Can H₄³⁺ as a piece of the triangular lattice hold together at any size?

Nuclei 1–4, each of charge 1, are fixed in the xy plane at (0,1), (1,0), (1,2) and (2,1), with x in units of 0.5a and y in units of 0.5a√3. An electron in ℝ³, at distances r₁, …, r₄ from them, has H = −½Δ − 1/r₁ − 1/r₂ − 1/r₃ − 1/r₄ in atomic units. Does its ground energy E(a), plus the nuclear repulsion, ever fall below hydrogen's −0.5? If the charges are multiplied by t, below which t* does some size fall under the scaled atom's −0.5t²?

Bounds are rounded outwards (lower ones down, upper ones up), with coefficients of −1/a² rounded up and sizes after "up to" rounded down. The gap comes from the printed bounds.

The point group D₂h makes the sites within {1,4} and {2,3} equivalent. The repulsion is u/a with u = 5/1 + 1/1.73, which with exact distances is between 5.57 and 5.58. So H₄³⁺ can be bound only where B = a(−0.5 − E) exceeds u.

Large a. For any vector field F, ‖∇ψ + Fψ‖² ≥ 0 shows that E is above the least value of W = potential + ½div F − ½F². Take F radial, of size Z(1 − r²/(0.5a)²), within 0.5a of each nucleus Z, and zero elsewhere. There the other charges Z′, at distances xa, attract by at most Φ/a + Gr/a², with Φ = Σ Z′/x and G = Σ Z′/(x(x − 0.5)). So W ≥ −Z²/2 − Φ/a − Gr/a² + (Z²r²/2 − 2Zr)/(0.5a)². Minimizing over r leaves −Z²/2 − Φ/a − (2 + 0.25G/Z)²/(0.5a²). Outside, W is harmonic, and it jumps up on leaving a sphere, so it is no lower. With exact distances and Φ and G rounded up, E is above the least of these:
site 1: Φ = 3/1 ≈ 3 and G = 3/(1×0.5) ≈ 6, giving −0.5 − 3/a − 24.5/a²;
site 2: Φ = 2/1 + 1/1.73 ≈ 2.58 and G = 2/(1×0.5) + 1/(1.73×1.23) ≈ 4.47, giving −0.5 − 2.58/a − 19.5/a².

Small a. E rises with a (Lieb–Simon) from the united atom's −8, so B ≤ u up to a = 5.57/7.5 ≥ 0.74. Birman–Schwinger floors carry that on. They keep 6 shells of Sturmians a site, and overstate the attraction by giving all later shells the next one's strength, 1/7:
E(0.74) ≥ −4.12 covers a ≤ 5.57/3.62, so up to 1.5.
E(1.5) ≥ −2.7 covers a ≤ 5.57/2.2, so up to 2.5.
E(2.5) ≥ −1.9 covers a ≤ 5.57/1.4, so up to 3.9.
E(3.9) ≥ −1.39 covers a ≤ 5.57/0.89, so up to 6.2.
E(6.2) ≥ −1.09 covers a ≤ 5.57/0.59, so up to 9.4.
E(9.4) ≥ −1.03 covers a ≤ 5.57/0.53, so up to 10.
From 10 on, the large-a formula gives B ≤ 5.5 ≤ 5.57. So no size of this H₄³⁺ is bound. With 1, 2, 3 and 4 shells the steps only get to 2, 3.6, 5.3 and 7. It takes 6 steps with 6 shells (0.1 s) and 5 steps with 8 shells (0.2 s).

Charges times t, at size a/t, have t² times the energy and t³ times the repulsion, so t* = sup B/u. (Below it the cluster beats one atom and bare nuclei, though it may still break up in other ways.) The floors below use 17 shells, or where starred Neumann bracketing with a sphere around each nucleus. Between rows E rises, and a²E lies above its chord, being a minimum of functions linear in a. That gives a ceiling on B throughout the stretch from the row before. The last column, from Gaussians, is uncertified.
a | E ≥ | B ≤ | B ≤, throughout | B ≈
0.5 | −4.977 | 2.24 | 2.49 | 2.24
1 | −3.474 | 2.98 | 2.98 | 2.97
1.5 | −2.692 | 3.29 | 3.29 | 3.29
2 | −2.212 | 3.43 | 3.43 | 3.42
2.5 | −1.888 | 3.47 | 3.48 | 3.47
3 | −1.655 | 3.47 | 3.48 | 3.46
4 | −1.344 | 3.38 | 3.47 | 3.37
5 | −1.153 | 3.27 | 3.38 | 3.25
6 | −1.028 | 3.17 | 3.27 | 3.15
8 | −0.8879 | 3.11 | 3.21 | 3.04
10 | −0.8138 | 3.14 | 3.18 | 3.01
12 | −0.7684 | 3.23 | 3.24 | 3.01
15 | −0.7273 | 3.41 | 3.43 | 3.00
20 | −0.6947 | 3.90 | 3.93 | 3.00
25 | −0.6571* | 3.93 | 4.06 | 3.00
Beyond 25, the large-a formula gives B ≤ 3.98. At a = 2.5 a Sturmian trial function has E ≤ −1.886, so B reaches 3.46. The ceiling 4.06 comes from 20 ≤ a ≤ 25, where B is really about 3.00, so most of the slack there is in the floors. So 3.46/5.58 ≤ t* ≤ 4.06/5.57, or t* is in [0.620, 0.729], a gap of 18% of the lower end.